Inner projections for two electrons on a 3-sphere

Two electrons on the surface of a 3-sphere in ℝ⁴ have H = −½(∇₁² + ∇₂²) + V, with V = 2/r along the chord r, for unit radius. For a radius of 2 bohr the energy is E/4 hartree. E is the second level of symmetry ¹P°, whose states are functions of r times z₁ + z₂.

Bounds are rounded outwards (lower ones down, upper ones up). Gaps come from the printed numbers.

Write the state as f(r) times the free state with orbital momenta 0 and 1. On f, H = 3/2 + K + V, and means ⟨…⟩ have the weight r²(4 − r²)^(3/2) on [0, 2]. Here Krᵏ = ¼k(k + 6) rᵏ − k(k + 1) rᵏ⁻², so Kr = −2/r + (7/4)r and Kr² = −6 + 4r². Its levels are 0, 4, 10, 18, … ⟨Krᵏ⟩ = 0 and ⟨r⟩ = μ = (128/35)/π ≈ 1.164105 give ⟨r⁻¹⟩ = (7/8)μ, ⟨r²⟩ = 3/2, ⟨r³⟩ = (16/9)μ, ⟨r⁴⟩ = 3 and ⟨r⁵⟩ = (128/33)μ.

Schwarz's inequality gives V ≥ |g⟩⟨g|/⟨g²/V⟩ for any g. Choosing g = (K − ε)f makes this weaker repulsion solvable: it lifts as many of K's levels above ε as the quadratic form G = ⟨fg⟩ + ⟨g²/V⟩ has negative directions. Try f = 1 − (2/3)r², with Kf = 4 − (8/3)r² and 1/V = r/2:
⟨f²⟩ = ⟨1 − (4/3)r² + (4/9)r⁴⟩ = 1 − 2 + 4/3 = 1/3
⟨rf²⟩ = ⟨r − (4/3)r³ + (4/9)r⁵⟩ = μ − (64/27)μ + (512/297)μ = (35/99)μ.
So G ≈ 0.20578(ε − 4)² − 0.33333(ε − 4), negative from 4.000 to 5.620. Hence E − 3/2 ≥ 5.619.

At ε = 6.144, one of two levels must be lifted:
f = 1 + 1.87r − 2r²
g = −3.74/r + 5.856 − 8.21678r + 4.288r²
⟨fg⟩ ≈ ⟨−3.74/r − 1.1378 + 10.21394r − 22.789379r² + 24.45212r³ − 8.576r⁴⟩ ≈ −2.36517
⟨g²/V⟩ ≈ ⟨6.9938/r − 21.90144 + 47.877125r − 64.154584r² + 58.868265r³ − 35.233553r⁴ + 9.193472r⁵⟩ ≈ 2.36429.
G ≈ −0.00088 < 0, so E − 3/2 ≥ 6.144. Bazley's projection on 2, 3, 4, 8 and 16 of K's eigenfunctions gives 5.877, 6.080, 6.138, 6.190 and 6.2042.

Building f from the first n of 1, r, r², …, with Rayleigh–Ritz in the same, encloses E − 3/2. Gaps are relative to V's shift of this level, about 2.21.
n | lower | upper | gap | time
3 | 6.144 | 6.227 | 3.8% | 10 ms
4 | 6.208971 | 6.209028 | 0.0026% | 10 ms
6 | 6.2090211368 | 6.2090211468 | 4.5×10⁻⁷% | 20 ms
So 7.7090211368 ≤ E ≤ 7.7090211468.